A strict-correlation bound on the ground state of seven electrons hopping on 8 sites of a square lattice

A finite lattice model has seven spin-½ electrons, at most two per site. The sites are A (1,0), B (2,0), C (0,1), D (1,1), E (2,1), F (3,1), G (1,2), H (2,2):

    A B
  C D E F
    G H

The screened pair energy 200 exp(−r/2)/r is rounded to w = 121, 70, 37, 29, 15 at squared distances r² = 1, 2, 4, 5, 9. A pair on one site has w = 360. A trap 24r² around D gives the rounded site energies v = A 24, B 48, C 24, D 0, E 24, F 96, G 24, H 48. With n_i counting the particles on site i, the Hamiltonian is Ĥ = T + Σ v_i n_i + W, where W is the total repulsion and T hops with amplitude −t = −30 along the bonds AB, AD, BE, CD, DE, DG, EF, EH, GH. E₀ is its lowest eigenvalue.

Bounds are rounded outwards (lower ones down, upper ones up). Gaps come from the printed numbers.

The pair energies are
    A   B   C   D   E   F   G   H
A 360 121  70 121  70  29  37  29
B     360  29  70 121  70  29  37
C         360 121  37  15  70  29
D             360 121  37 121  70
E                 360 121  70 121
F                     360  29  70
G                         360 121
H                             360

Upper bounds. Without hopping, the best configuration (list of occupied sites) is ABCDFGH, with repulsion 1325 and site energy 264, so E₀ ≤ 1589. A trial vector from diagonalizing 3920 states of least |S_z| gives E₀ ≤ 1500.90, with ⟨n⟩ = A 0.99, B 0.99, C 1.15, D 0.73, E 0.18, F 0.99, G 0.99, H 0.99 (rounding makes them total 7.01). Gaps are relative to the 88.10 that hopping gains.

Lower bounds. For any potential u, Ĥ = (T + Σ (v_i + u_i) n_i) + (W − Σ u_i n_i). The first part describes free fermions, and is at least the sum of its lowest filled levels, which are rounded down here. The second is classical, and is at least its minimum over the 1016 configurations.
1. Take u = 0. The filled levels sum to −2·58.59 + 2·0.03 + 2·3.68 + 21.42 = −88.34. The classical minimum is 1325, at ABCDFGH (tied with ABCEFGH). So E₀ ≥ 1236.66 (gap 300%).
2. Take u = −v, which leaves bare hopping. The filled levels sum to −2·78.55 − 2·30.00 − 2·30.00 − 11.46 = −288.56. The classical minimum is 1325 + 264 = 1589, at ABCDFGH. So E₀ ≥ 1300.44 (gap 228%).
3. Take the mean field of the trial occupations, Σ_{j≠i} w_ij ⟨n_j⟩ + 180⟨n_i⟩, rounded and shifted: u = (133, 99, 73, 267, 221, 0, 133, 99). The filled levels sum to 2·86.03 + 2·91.56 + 2·111.23 + 121.58 = 699.22. The classical minimum is 1325 − 804 = 521, at ABCDFGH. So E₀ ≥ 1220.22 (gap 319%).
4. Maximize over u, which is Kohn–Sham theory with the strictly correlated functional, and round: u = (64, 42, 73, 134, 134, 0, 64, 42). The filled levels sum to 2·32.50 + 2·58.98 + 2·78.93 + 86.89 = 427.71. The classical minimum is 1325 − 419 = 906, at ABCDFGH (tied with ABCEFGH). So E₀ ≥ 1333.71 (gap 190%).

Before u is rounded, mixtures of the free ground states and of the classical minima share one density, A 1.00, B 1.00, C 1.00, D 0.60, E 0.40, F 1.00, G 1.00, H 1.00 (uncertified). The determinant of the filled levels is itself a trial state, with energy at most 1742.7, which is worse than not hopping at all. The gap of 167.19 has two sources: the trial vector lies 109.86 above step 4's sum of levels and 57.33 above its classical minimum. Eight of the vector's likeliest configurations are
configuration | repulsion W | Σu | W − Σu above its minimum | probability
ABCDFGH | 1325 | 419 | 0 | 0.575
ABCCFGH | 1358 | 358 | 94 | 0.120
ABCEFGH | 1325 | 419 | 0 | 0.093
ABCDFHH | 1513 | 397 | 210 | 0.020
BBCDFGH | 1513 | 397 | 210 | 0.020
ABCDEFG | 1509 | 511 | 92 | 0.015
ACDEFGH | 1509 | 511 | 92 | 0.015
ABCDFGG | 1615 | 441 | 268 | 0.012

Changing the hopping, with u optimized anew and each gap relative to that hopping's gain:
t | E₀ ≥, with u = 0 | E₀ ≥, best u | E₀ ≤ | gap
2 | 1442.7 | 1574.56 | 1588.42 | 2390%
8 | 1415.2 | 1526.03 | 1580.36 | 629%
20 | 1323.4 | 1421.86 | 1544.54 | 276%
30 | 1236.6 | 1333.71 | 1500.90 | 190%
80 | 775.3 | 890.99 | 1167.04 | 65%
200 | −367.1 | −213.75 | 117.33 | 22%